Casimir bounds for a Heisenberg magnet in a field on the infinite pyrochlore lattice

Site i has spin sᵢ and spin vector Sᵢ (ħ = 1), for which its name also stands. Letters name the sites of a cell, subscripts give the cell's coordinates, and H is the sum of h over all translations. Enclose the ground-state energy per cell, e₀, for
  (a) h = a₀₀₀·b₀₀₀ + a₀₀₀·c₀₀₀ + a₀₀₀·d₀₀₀ + b₀₀₀·c₀₀₀ + b₀₀₀·d₀₀₀ + c₀₀₀·d₀₀₀ + 3a₁₀₀·b₀₀₀ + 3a₀₁₀·c₀₀₀ + 3a₀₀₁·d₀₀₀ + 3b₀₁₀·c₁₀₀ + 3b₀₀₁·d₁₀₀ + 3c₀₀₁·d₀₁₀ − 15(a₀₀₀ᶻ + b₀₀₀ᶻ + c₀₀₀ᶻ + d₀₀₀ᶻ), with all spins 1
  (b) h = 2a₀₀₀·b₀₀₀ + 2a₀₀₀·c₀₀₀ + 2a₀₀₀·d₀₀₀ + 2b₀₀₀·c₀₀₀ + 2b₀₀₀·d₀₀₀ + 2c₀₀₀·d₀₀₀ + a₁₀₀·b₀₀₀ + a₀₁₀·c₀₀₀ + a₀₀₁·d₀₀₀ + b₀₁₀·c₁₀₀ + b₀₀₁·d₁₀₀ + c₀₀₁·d₀₁₀ − 9(a₀₀₀ᶻ + b₀₀₀ᶻ + c₀₀₀ᶻ + d₀₀₀ᶻ), with all spins 1

Bounds are rounded outwards (lower ones down, upper ones up). Percentages come from the rounded numbers as printed.

(a) Giving each term its own lowest eigenvalue, e₀ ≥ −108. Larger blocks can do better, and the addition of angular momenta solves some of them. Translates of a term count as the same term.

Two groups of sites whose spins add up to p and q have, at total spin S, a scalar product of at least [S(S+1) − p(p+1) − q(q+1)]/2. When a block's field μ equals one of its allowed values of S, S(S+1)/2 − μS is least there. Allowing single bonds to take shares of the field, write h as the sum of the left sides in
  3[a₀₀₁·d₀₀₀ − 2(d₀₀₀ + a₀₀₁)ᶻ] ≥ 3[(6 − 2·2)/2 − 4] = −9
  3[a₀₁₀·c₀₀₀ − (c₀₀₀ + a₀₁₀)ᶻ] ≥ 3[(2 − 2·2)/2 − 1] = −6
  3[a₁₀₀·b₀₀₀ − (b₀₀₀ + a₁₀₀)ᶻ] ≥ −6
  a₀₀₀·b₀₀₀ − (a₀₀₀ + b₀₀₀)ᶻ ≥ (2 − 2·2)/2 − 1 = −2
  a₀₀₀·c₀₀₀ − (a₀₀₀ + c₀₀₀)ᶻ ≥ −2
  a₀₀₀·d₀₀₀ − (a₀₀₀ + d₀₀₀)ᶻ ≥ −2
  3[b₀₀₁·d₁₀₀ − (d₁₀₀ + b₀₀₁)ᶻ] ≥ −6
  3[b₀₁₀·c₁₀₀ − 2(c₁₀₀ + b₀₁₀)ᶻ] ≥ −9
  b₀₀₀·c₀₀₀ − (b₀₀₀ + c₀₀₀)ᶻ ≥ −2
  b₀₀₀·d₀₀₀ − (b₀₀₀ + d₀₀₀)ᶻ ≥ −2
  3[c₀₀₁·d₀₁₀ − (d₀₁₀ + c₀₀₁)ᶻ] ≥ −6
  c₀₀₀·d₀₀₀ − (c₀₀₀ + d₀₀₀)ᶻ ≥ −2
The shared terms add up: −3·2 − 3 − 3 − 1 − 1 − 1 = −15 for a₀₀₀ᶻ; −3·2 − 1 − 3 − 1 − 3 − 1 = −15 for d₀₀₀ᶻ; −3 − 1 − 3·2 − 1 − 3 − 1 = −15 for c₀₀₀ᶻ; −3 − 1 − 3 − 3·2 − 1 − 1 = −15 for b₀₀₀ᶻ. So e₀ ≥ −54. Allowing stars (a site with some of its neighbours) gains nothing.

Over all pairs of a group with total spin S, Σ Sᵢ·Sⱼ = [S(S+1) − Σ sᵢ(sᵢ+1)]/2. Allowing fully connected groups, write h as the sum of the left sides in
  a₀₀₀·b₀₀₀ + a₀₀₀·c₀₀₀ + a₀₀₀·d₀₀₀ + b₀₀₀·c₀₀₀ + b₀₀₀·d₀₀₀ + c₀₀₀·d₀₀₀ − 4(a₀₀₀ + b₀₀₀ + c₀₀₀ + d₀₀₀)ᶻ ≥ (20 − 4·2)/2 − 16 = −10
  d₁₁₀·c₁₀₁ + d₁₁₀·b₀₁₁ + d₁₁₀·a₁₁₁ + c₁₀₁·b₀₁₁ + c₁₀₁·a₁₁₁ + b₀₁₁·a₁₁₁ − 3(d₁₁₀ + c₁₀₁ + b₀₁₁ + a₁₁₁)ᶻ ≥ (12 − 4·2)/2 − 9 = −7
  2[d₁₁₀·c₁₀₁ + d₁₁₀·b₀₁₁ + d₁₁₀·a₁₁₁ + c₁₀₁·b₀₁₁ + c₁₀₁·a₁₁₁ + b₀₁₁·a₁₁₁ − 4(d₁₁₀ + c₁₀₁ + b₀₁₁ + a₁₁₁)ᶻ] ≥ 2[(20 − 4·2)/2 − 16] = −20
Here −1·4 − 1·3 − 2·4 = −15 for a₀₀₀ᶻ, b₀₀₀ᶻ, c₀₀₀ᶻ, d₀₀₀ᶻ; 1 + 2 = 3 for c₀₀₁·d₀₁₀, b₀₀₁·d₁₀₀, a₀₀₁·d₀₀₀, b₀₁₀·c₁₀₀, a₀₁₀·c₀₀₀, a₁₀₀·b₀₀₀. So e₀ ≥ −37. Allowing bipartite blocks (two groups with every bond between them) gains nothing.

For an upper bound, take the state, repeated under the translations (x, y, z) with y + z even, with
  b₁₁₁ + b₀₁₂ (spin 2) and d₂₁₀ + d₁₁₁ (spin 2) coupled to spin 3 up, with scalar product 0 and ⟨d₂₁₀ᶻ⟩ = ⟨b₁₁₁ᶻ⟩ = ⟨d₁₁₁ᶻ⟩ = ⟨b₀₁₂ᶻ⟩ = 3/4
  a₀₀₀ᶻ = a₀₁₀ᶻ = c₀₁₀ᶻ = c₁₀₀ᶻ = 1
In a group of sites at its largest spin p, Sᵢ acts as sᵢ/p times the group's spin, and an inner bond gives sᵢsⱼ. The moments follow from a rule: if spins p and q are coupled to total spin S with Sᶻ = S, the first has the mean z component [S(S+1) + p(p+1) − q(q+1)]/(2S + 2). A bond between separate factors of the state gives ⟨Sᵢᶻ⟩⟨Sⱼᶻ⟩. Two cells give e₀ ≤ [3/4 + 1 + 3/4 + 3/4 + 3/4 + 3·(3/4) + 3 + 3·(3/4) + 3·(3/4) + 3·(3/4) + 3/4 + 1 + 3/4 + 3/4 + (3/4)·(3/4) + 3/4 + 3·(3/4) + 3 + 3·(3/4) + 3·(3/4) + 3·(3/4) − 15·7]/2 = −1159/32 ≤ −36.2187.

Hence −37 ≤ e₀ ≤ −36.2187, a gap of 2.2% of the trial energy's depth below the spectrum's mean (at 0).

(b) Term by term, e₀ ≥ −72.

Allowing single bonds to take shares of the field, write h as the sum of the left sides in
  a₀₀₁·d₀₀₀ − (d₀₀₀ + a₀₀₁)ᶻ ≥ −2
  a₀₁₀·c₀₀₀ − (c₀₀₀ + a₀₁₀)ᶻ ≥ −2
  a₁₀₀·b₀₀₀ − (b₀₀₀ + a₁₀₀)ᶻ ≥ −2
  2[a₀₀₀·b₀₀₀ − (a₀₀₀ + b₀₀₀)ᶻ] ≥ 2[(2 − 2·2)/2 − 1] = −4
  2[a₀₀₀·c₀₀₀ − (a₀₀₀ + c₀₀₀)ᶻ] ≥ −4
  2[a₀₀₀·d₀₀₀ − (a₀₀₀ + d₀₀₀)ᶻ] ≥ −4
  b₀₀₁·d₁₀₀ − (d₁₀₀ + b₀₀₁)ᶻ ≥ −2
  b₀₁₀·c₁₀₀ − (c₁₀₀ + b₀₁₀)ᶻ ≥ −2
  2[b₀₀₀·c₀₀₀ − (b₀₀₀ + c₀₀₀)ᶻ] ≥ −4
  2[b₀₀₀·d₀₀₀ − (b₀₀₀ + d₀₀₀)ᶻ] ≥ −4
  c₀₀₁·d₀₁₀ − (d₀₁₀ + c₀₀₁)ᶻ ≥ −2
  2[c₀₀₀·d₀₀₀ − (c₀₀₀ + d₀₀₀)ᶻ] ≥ −4
Here −1 − 1 − 1 − 2 − 2 − 2 = −9 for a₀₀₀ᶻ; −1 − 2 − 1 − 2 − 1 − 2 = −9 for d₀₀₀ᶻ, c₀₀₀ᶻ; −1 − 2 − 1 − 1 − 2 − 2 = −9 for b₀₀₀ᶻ. So e₀ ≥ −36. Allowing stars gains nothing.

Allowing fully connected groups, write h as the sum of the left sides in
  2[a₀₀₀·b₀₀₀ + a₀₀₀·c₀₀₀ + a₀₀₀·d₀₀₀ + b₀₀₀·c₀₀₀ + b₀₀₀·d₀₀₀ + c₀₀₀·d₀₀₀ − 3(a₀₀₀ + b₀₀₀ + c₀₀₀ + d₀₀₀)ᶻ] ≥ 2[(12 − 4·2)/2 − 9] = −14
  d₁₁₀·c₁₀₁ + d₁₁₀·b₀₁₁ + d₁₁₀·a₁₁₁ + c₁₀₁·b₀₁₁ + c₁₀₁·a₁₁₁ + b₀₁₁·a₁₁₁ − 3(d₁₁₀ + c₁₀₁ + b₀₁₁ + a₁₁₁)ᶻ ≥ −7
Here −2·3 − 1·3 = −9 for a₀₀₀ᶻ, b₀₀₀ᶻ, c₀₀₀ᶻ, d₀₀₀ᶻ. So e₀ ≥ −21. Allowing bipartite blocks gains nothing.

For an upper bound, take the state, repeated in every cell, with
  a₁₀₀ and b₀₀₀ + c₁₀₀ + d₁₀₀ (spin 3) coupled to spin 3 up, with scalar product −1 and ⟨b₀₀₀ᶻ⟩ = ⟨c₁₀₀ᶻ⟩ = ⟨d₁₀₀ᶻ⟩ = 11/12, ⟨a₁₀₀ᶻ⟩ = 1/4
This gives ⟨h⟩ = 2·(1/4)·(11/12) + 2·(−1/3) + 2·(−1/3) + 2·(11/12)·(11/12) + 2·(11/12)·(11/12) + 2 − 1/3 + (11/12)·(1/4) + (11/12)·(1/4) + (11/12)·(11/12) + (11/12)·(11/12) + (11/12)·(11/12) − 9·3 = −2861/144 ≤ −19.8680.

Hence −21 ≤ e₀ ≤ −19.8680, a gap of 5.7% of the trial energy's depth below the spectrum's mean (at 0).